Cutting planes from counting electrons and coupling spins: the valence electrons of the radical cation of alane with its Al–H4 bond stretched to 2.70 Å

AlH₃⁺, the radical cation of alane (SMILES [AlH3]), with its Al–H4 bond stretched from 1.60 to 2.70 Å. It lies in the yz plane. Bond lengths in Å: Al–H2, Al–H3 1.60. We keep 5 electrons in 7 localized ROHF/6-31G orbitals of the doublet, and freeze the other 10. Filled in the mean field: 1 = σ(Al–H2), 2 = σ(Al–H3). Half filled: 3 = s(H4). Empty: 4 = pz(Al), 5 = px(Al), 6 = σ*(Al–H2), 7 = σ*(Al–H3).

H = Σ h_pq E_pq + ½ Σ (pq|rs)(E_pq E_rs − δ_qr E_ps), where E_pq = a_p†a_q + b_p†b_q, and a and b annihilate up and down electrons. Our bounds are for this finite model, defined by these rounded integrals, with h_pq = h_qp, (pq|rs) = (qp|rs) = (rs|pq) and all others zero. Repulsion integrals under 15 were replaced by their mean field. All energies are in millihartree.
h11 = −1884, h22 = −1884, h33 = −1400, h44 = −1447, h55 = −1461, h66 = −1368, h77 = −1368, h12 = −63, h13 = 4, h14 = −21, h16 = 8, h17 = −51, h23 = 4, h24 = −21, h26 = −51, h27 = 8, h34 = −112, h36 = −41, h37 = −41, h46 = −63, h47 = −63, h67 = −129
(11|11) = 510, (11|22) = 237, (11|33) = 166, (11|44) = 279, (11|55) = 284, (11|66) = 470, (11|77) = 243, (22|22) = 510, (22|33) = 166, (22|44) = 279, (22|55) = 284, (22|66) = 243, (22|77) = 470, (33|33) = 591, (33|44) = 269, (33|55) = 184, (33|66) = 175, (33|77) = 175, (44|44) = 320, (44|55) = 277, (44|66) = 274, (44|77) = 274, (55|55) = 312, (55|66) = 276, (55|77) = 276, (66|66) = 468, (66|77) = 245, (77|77) = 468
(14|14) = 24, (15|15) = 26, (16|16) = 125, (24|24) = 24, (25|25) = 26, (27|27) = 125, (34|34) = 46, (45|45) = 19, (46|46) = 22, (47|47) = 22, (56|56) = 23, (57|57) = 23
(11|13) = −20, (11|16) = −90, (11|17) = −22, (11|26) = 37, (11|27) = 30, (11|34) = 28, (11|36) = 20, (11|47) = −27, (11|67) = 19, (22|16) = 30, (22|17) = 37, (22|23) = −20, (22|26) = −22, (22|27) = −90, (22|34) = 28, (22|37) = 20, (22|46) = −27, (22|67) = 19, (33|13) = 16, (33|14) = 21, (33|16) = 21, (33|23) = 16, (33|24) = 21, (33|27) = 21, (33|34) = −105, (33|36) = −21, (33|37) = −21, (33|46) = 23, (33|47) = 23, (44|16) = 32, (44|27) = 32, (44|34) = 15, (55|16) = 32, (55|27) = 32, (55|34) = 26, (66|13) = −16, (66|16) = −103, (66|17) = −19, (66|26) = 31, (66|27) = 28, (66|34) = 26, (66|36) = 20, (66|47) = −18, (66|67) = 16, (77|16) = 28, (77|17) = 31, (77|23) = −16, (77|26) = −19, (77|27) = −103, (77|34) = 26, (77|37) = 20, (77|46) = −18, (77|67) = 16
(14|24) = 15, (14|46) = 19, (15|25) = 16, (15|56) = 23, (24|47) = 19, (25|57) = 23

How far can a lower bound on the energy E of the lowest doublet be raised by linear inequalities that can be derived by hand, with no new matrix conditions? The variational 2-RDM (two-electron reduced density matrix) lower bound, or bootstrap, is a semidefinite program. Its unknowns are the one- and two-body moments (expectation values), and it minimizes ⟨H⟩ under conditions that the true state meets. The moments that it finds, the minimizer, need not be those of any state. They can be taken real, and averaged over spin rotations and the changes of orbitals' signs that leave H unchanged. For an open shell, averaging over rotations makes the program smaller but the bound weaker. We start with the sum rules ⟨N⟩ = 5, ⟨E_pq N⟩ = 5⟨E_pq⟩ and ⟨S²⟩ = ¾, and with ⟨O†O⟩ ≥ 0 for every O that removes two electrons (the P condition), adds two (Q) or moves one (G). At each step we try several further conditions, and keep the cheapest that gains at least half as much as the best.

For orbital 1, say, α1 = a1†a1, β1 = b1†b1, n1 = E11, m1 = 2 − n1, q1 = n1 − 1, S1 is its spin, and s1 and d1 project on single and double occupation. A configuration lists the number of electrons in each orbital. The upper bound comes from a truncated configuration-interaction (CI) trial state, here CISD (up to two electrons moved from 2210000), at −6338.021. Its main configurations, with their weights rounded down, are 2210000 96.4%, 0210020 1.4%, 2010002 1.4%, 1110200 0.09%, 0211010 0.06%, 2011001 0.06%. We build several such states with the help of full CI, which is affordable here, and pick one with a small error. Full CI also guides the search, by showing how much is left to gain. Numbers are computed in floating point unless they are called proved. Proved bounds are rounded outwards. Unproved energies and gains can be off by 1 in their last digit, as we round them so that they add up. Working uses the printed numbers, an expectation value given without working uses the unrounded moments, and a 0 may be a small number rounded.

Step 1. P, Q and G give −6343.283, which leaves a gap of 5.262. We show a few of the moments, rounded, in units of 10⁻⁴. We mostly pick ones that differ a lot from the trial state's, or that a test below depends on.
moment | meaning | trial state | minimizer
d4 | pz(Al) doubly occupied | 15 | 60
m1 | holes in σ(Al–H2) | 348 | 581
q3 | excess electrons in s(H4) | 2 | 97
m1m2 | holes in σ(Al–H2) times holes in σ(Al–H3) | 19 | 419
m1q3 | holes in σ(Al–H2) times excess electrons in s(H4) | 2 | −66
S3·S4 | spin correlation of s(H4) and pz(Al) | 0 | −73
E43 | an electron from s(H4) to pz(Al) | 14 | 153
Against the trial state, the minimizer changes the terms of H that move no electrons by +19.95. Among the others, it saves most on moving an electron from s(H4) to pz(Al) (−3.61), then a pair from σ(Al–H2) to σ*(Al–H2) (−2.63), then a pair from σ(Al–H3) to σ*(Al–H3) (−2.63).

To find the numbered tests, we scan thousands of simple inequalities at the minimizer, and pick a few that it breaks, favouring short ones with a large estimated gain.

(1) The spin of s(H4) can couple to pz(Al) only while that holds one electron, and S3·S4 is −¾ in a singlet and ¼ in a triplet. So S3·S4 ≥ −¾ s4.
⟨¾ s4 + S3·S4⟩ = ¾(52) + (−73) = −34, which is impossible. The trial state gives 11.1. Mixing in 34/45.1 ≈ 75% of the trial state would repair it, so alone it can close at most that much of the gap.

(2) An orbital that is empty or doubly occupied acts as a spin ½ (Anderson's pseudospin), which adding a pair flips. W = ¼[(n1 − 1)(n3 − 1) + (E13² + E31²)] is a product of the pseudospins of σ(Al–H2) and s(H4). It is ¼ or −¾ if neither is singly occupied, and otherwise 0. So W ≤ ¼(1 − s3).
⟨¼(1 − s3) − W⟩ = ⟨¼ − ¼ q3 − ¼ s3 + ¼ m1q3 − ½ E31²⟩ = 2500 − ¼(97) − ¼(9896) + ¼(−66) − ½(2) = −15.75, which is impossible. The trial state gives 0.5.

(3) X = α3 + β3 + α4 + β5 − 1 takes integer values, so X(X − 1) ≥ 0.
⟨½X(X − 1)⟩ = ⟨1 − α3 − β3 − α4 − β5 + α3β3 + α3α4 + β3α4 + α3β5 + β3β5 + α4β5⟩ = 10000 − 5049 − 5049 − 85 − 53 + 100 + 6 + 55 + 13 + 25 + 1 = −36, which is impossible. The trial state gives 0.6.

A condition's cost is its number of Lagrange multipliers: one for an equation or inequality, and r(r + 1)/2 for each spin block with r rows, which makes 3724 for P, Q and G. Its gain is the rise in the bound when we add it and solve again.
condition | cost | gain
(1) alone | 1 | 0.142
(2) alone | 1 | 0.043
(3) alone | 1 | 0.241
(1) for every choice of orbitals | 42 | 0.238
(2) for every choice of orbitals | 42 | 0.093
(3) for every choice of orbitals | 105 | 0.297
We keep (3) alone, and the gap falls to 5.021.

Step 2.
moment | meaning | trial state | minimizer
d4 | pz(Al) doubly occupied | 15 | 52
m1m2 | holes in σ(Al–H2) times holes in σ(Al–H3) | 19 | 396
q3n6 | excess electrons in s(H4) times electrons in σ*(Al–H2) | 1 | −81
S3·S4 | spin correlation of s(H4) and pz(Al) | 0 | −74
E43 | an electron from s(H4) to pz(Al) | 14 | 112

(4) X = α3 + β3 + α6 − 1 takes integer values, so X(X − 1) ≥ 0.
⟨½X(X − 1)⟩ = ⟨1 − α3 − β3 − α6 + α3β3 + α3α6 + β3α6⟩ = 10000 − 5036 − 5036 − 194 + 85 + 59 + 95 = −27, which is impossible. The trial state gives 0.7.

(5) W = 2 S3·S4 − S2·S4 vanishes unless pz(Al) has an unpaired electron. If only orbital 3 has one too, W ≥ −3/2, and if only 2 has, W ≥ −¼. If both have, W is ¼ in the quartet and −¼ ± ½√7 in the doublets. So, rounding down, W ≥ −(13/8) s4.
⟨(13/8) s4 + 2 S3·S4 − S2·S4⟩ = (13/8)(48) + 2(−74) − 3 = −73, which is impossible. The trial state gives 24.9. So alone it can close at most 73/97.9 ≈ 75% of the gap.

(6) The spin of pz(Al) can't pair fully with s(H4) and σ*(Al–H2) at once. They have spin j ≤ 1, and its product with a spin ½ is at least −(j + 1)/2. So S4·(S3 + S6) ≥ −s4.
⟨s4 + S3·S4 + S4·S6⟩ = 48 + (−74) + (−6) = −32, which is impossible. The trial state gives 10.1. So alone it can close at most 32/42.1 ≈ 76% of the gap.

condition | cost | gain
(4) alone | 1 | 0.062
(5) alone | 1 | 0.104
(6) alone | 1 | 0.064
(1) alone | 1 | 0.128
(4), (5) and (6) | 3 | 0.181
(4) for every choice of orbitals | 42 | 0.114
(1) for every choice of orbitals | 42 | 0.206
(6) for every choice of orbitals | 105 | 0.114
(5) for every choice of orbitals | 210 | 0.180
We keep (1) alone, and the gap falls to 4.893.

Step 3.
moment | meaning | trial state | minimizer
m1m2 | holes in σ(Al–H2) times holes in σ(Al–H3) | 19 | 391
m1q3 | holes in σ(Al–H2) times excess electrons in s(H4) | 2 | −71
S3·S6 | spin correlation of s(H4) and σ*(Al–H2) | 0 | −81
S3·S7 | spin correlation of s(H4) and σ*(Al–H3) | 0 | −81
E61² | a pair from σ(Al–H2) to σ*(Al–H2) | −2361 | −2566

(7) The spin of s(H4) can couple to σ*(Al–H3) only while that holds one electron. So S3·S7 ≥ −¾ s7.
⟨¾ s7 + S3·S7⟩ = ¾(39) + (−81) ≈ −52, which is impossible. The trial state gives 9.6. So alone it can close at most 52/61.6 ≈ 84% of the gap.

(8) Let T = S3 + S6 + S7, the spin of s(H4), σ*(Al–H2) and σ*(Al–H3), and X = s3 − s6 − s7. If just 3 is singly occupied, X = 1 and a spin is left over, so T² ≥ ¾. Otherwise X ≤ 0. So T² ≥ ¾X.
⟨T² − ¾X⟩ = ⟨(3/2) s6 + (3/2) s7 + 2 S3·S6 + 2 S3·S7 + 2 S6·S7⟩ = (3/2)(39) + (3/2)(39) + 2(−81) + 2(−81) + 2(−9) = −225, which is impossible. The trial state gives 32.

(9) W = ¼[(n1 − 1)(n3 − 1) − (E13² + E31²)] is a product of the pseudospins of σ(Al–H2) and s(H4). It is ¼ or −¾ if neither is singly occupied, and otherwise 0. So W ≤ ¼(1 − s3).
⟨¼(1 − s3) − W⟩ = ⟨¼ − ¼ q3 − ¼ s3 + ¼ m1q3 + ½ E31²⟩ = 2500 − ¼(55) − ¼(9911) + ¼(−71) + ½(−4) = −11.25, which is impossible. The trial state gives 1.

condition | cost | gain
(7) alone | 1 | 0.029
(8) alone | 1 | 0.091
(9) alone | 1 | 0.027
(7), (8) and (9) | 3 | 0.114
(4), (5) and (6) | 3 | 0.078
(7) for every choice of orbitals | 42 | 0.078
(9) for every choice of orbitals | 42 | 0.068
(8) for every choice of orbitals | 105 | 0.092
(5) for every choice of orbitals | 210 | 0.077
We keep (8) alone, and the gap falls to 4.802.

Step 4.
moment | meaning | trial state | minimizer
m1m2 | holes in σ(Al–H2) times holes in σ(Al–H3) | 19 | 397
m1n7 | holes in σ(Al–H2) times electrons in σ*(Al–H3) | 9 | 300
m2q3 | holes in σ(Al–H3) times excess electrons in s(H4) | 2 | −75
q3n7 | excess electrons in s(H4) times electrons in σ*(Al–H3) | 1 | −96
E61² | a pair from σ(Al–H2) to σ*(Al–H2) | −2361 | −2562
Against the trial state, the minimizer changes the terms of H that move no electrons by +17.02. Among the others, it saves most on moving a pair from σ(Al–H2) to σ*(Al–H2) (−2.51), then a pair from σ(Al–H3) to σ*(Al–H3) (−2.51), then an electron from s(H4) to pz(Al) (−2.49).

(10) W = ¼[(n2 − 1)(n3 − 1) − (E23² + E32²)] is a product of the pseudospins of σ(Al–H3) and s(H4). It is ¼ or −¾ if neither is singly occupied, and otherwise 0. So W ≤ ¼(1 − s3).
⟨¼(1 − s3) − W⟩ = ⟨¼ − ¼ q3 − ¼ s3 + ¼ m2q3 + ½ E32²⟩ = 2500 − ¼(48) − ¼(9909) + ¼(−75) + ½(−6) = −11, which is impossible. The trial state gives 1.

(11) X = α3 + β3 + α4 + α7 − 1 takes integer values, so X(X − 1) ≥ 0.
⟨½X(X − 1)⟩ = ⟨1 − α3 − β3 − α4 − α7 + α3β3 + α3α4 + β3α4 + α3α7 + β3α7 + α4α7⟩ = 10000 − 5024 − 5024 − 77 − 192 + 70 + 12 + 43 + 63 + 81 + 18 = −30, which is impossible. The trial state gives 0.9.

condition | cost | gain
(10) alone | 1 | 0.023
(11) alone | 1 | 0.071
(10) and (11) | 2 | 0.071
(4), (5) and (6) | 3 | 0.057
(10) for every choice of orbitals | 42 | 0.055
(7) for every choice of orbitals | 42 | 0.000
(11) for every choice of orbitals | 105 | 0.119
We keep (11) alone, and the gap falls to 4.731.

Step 5.
moment | meaning | trial state | minimizer
d5 | px(Al) doubly occupied | 19 | 51
m1m2 | holes in σ(Al–H2) times holes in σ(Al–H3) | 19 | 386
m1n7 | holes in σ(Al–H2) times electrons in σ*(Al–H3) | 9 | 288
q3n6 | excess electrons in s(H4) times electrons in σ*(Al–H2) | 1 | −91
E61² | a pair from σ(Al–H2) to σ*(Al–H2) | −2361 | −2564

(12) The spin of s(H4) can couple to px(Al) only while that holds one electron. So S3·S5 ≤ ¼ s5.
⟨¼ s5 − S3·S5⟩ = ¼(1) − 15 = −14.75, which is impossible. The trial state gives 0.

(13) X = α3 + β3 + α4 + α6 − 1 takes integer values, so X(X − 1) ≥ 0.
⟨½X(X − 1)⟩ = ⟨1 − α3 − β3 − α4 − α6 + α3β3 + α3α4 + β3α4 + α3α6 + β3α6 + α4α6⟩ = 10000 − 5022 − 5022 − 78 − 193 + 68 + 14 + 45 + 63 + 84 + 16 = −25, which is impossible. The trial state gives 0.9.

condition | cost | gain
(12) alone | 1 | 0.007
(13) alone | 1 | 0.048
(4), (5) and (6) | 3 | 0.038
(12) for every choice of orbitals | 42 | 0.013
(10) for every choice of orbitals | 42 | 0.024
(13) for every choice of orbitals | 105 | 0.048
We keep (13) alone, and the gap falls to 4.683.

Erdahl's T1 condition is ⟨O†O + OO†⟩ ≥ 0 for any sum O of products of three annihilators. The three-body terms cancel. T2 is like T1, but for products of a creator followed by two annihilators. T2′ extends T2 by letting each of its two squares add its own single annihilators, on any of the same orbitals, to O.
These five additions cost 5, and close 11% of the gap. Leaving out each addition in turn would lose 0.065, 0.234, 0.082, 0.048 and 0.048. For comparison, P, Q and G would leave 2.768 with all of T1 at a cost of 6958, or 0.806 with all of T2′ at a cost of 74781. On top of all of T2′, our inequalities would add next to nothing.

For the member of the multiplet with Sz = S, which S₊ annihilates, instead of the average over rotations, P, Q and G alone would cost 10675 and leave an energy gap of 3.297.

For the conditions that we kept, the Lagrange multipliers write H as a constant plus terms with nonnegative expectation values (a sum-of-squares certificate, too long to print). Rounding them and the trial state, checking in exact arithmetic and rounding the result outwards proves −6342.705 ≤ E ≤ −6338.020.
Evaluating the certificate in the trial state shows where the remaining gap is, rounded so as to add up: 1.236 in P, 0.535 in Q, 2.806 in G, 0.004 in (3), 0.074 in (1), 0.022 in (8), 0.003 in (11) and 0.003 in (13). Full CI gives −6338.739, so 0.718 of the gap is the trial state's own error.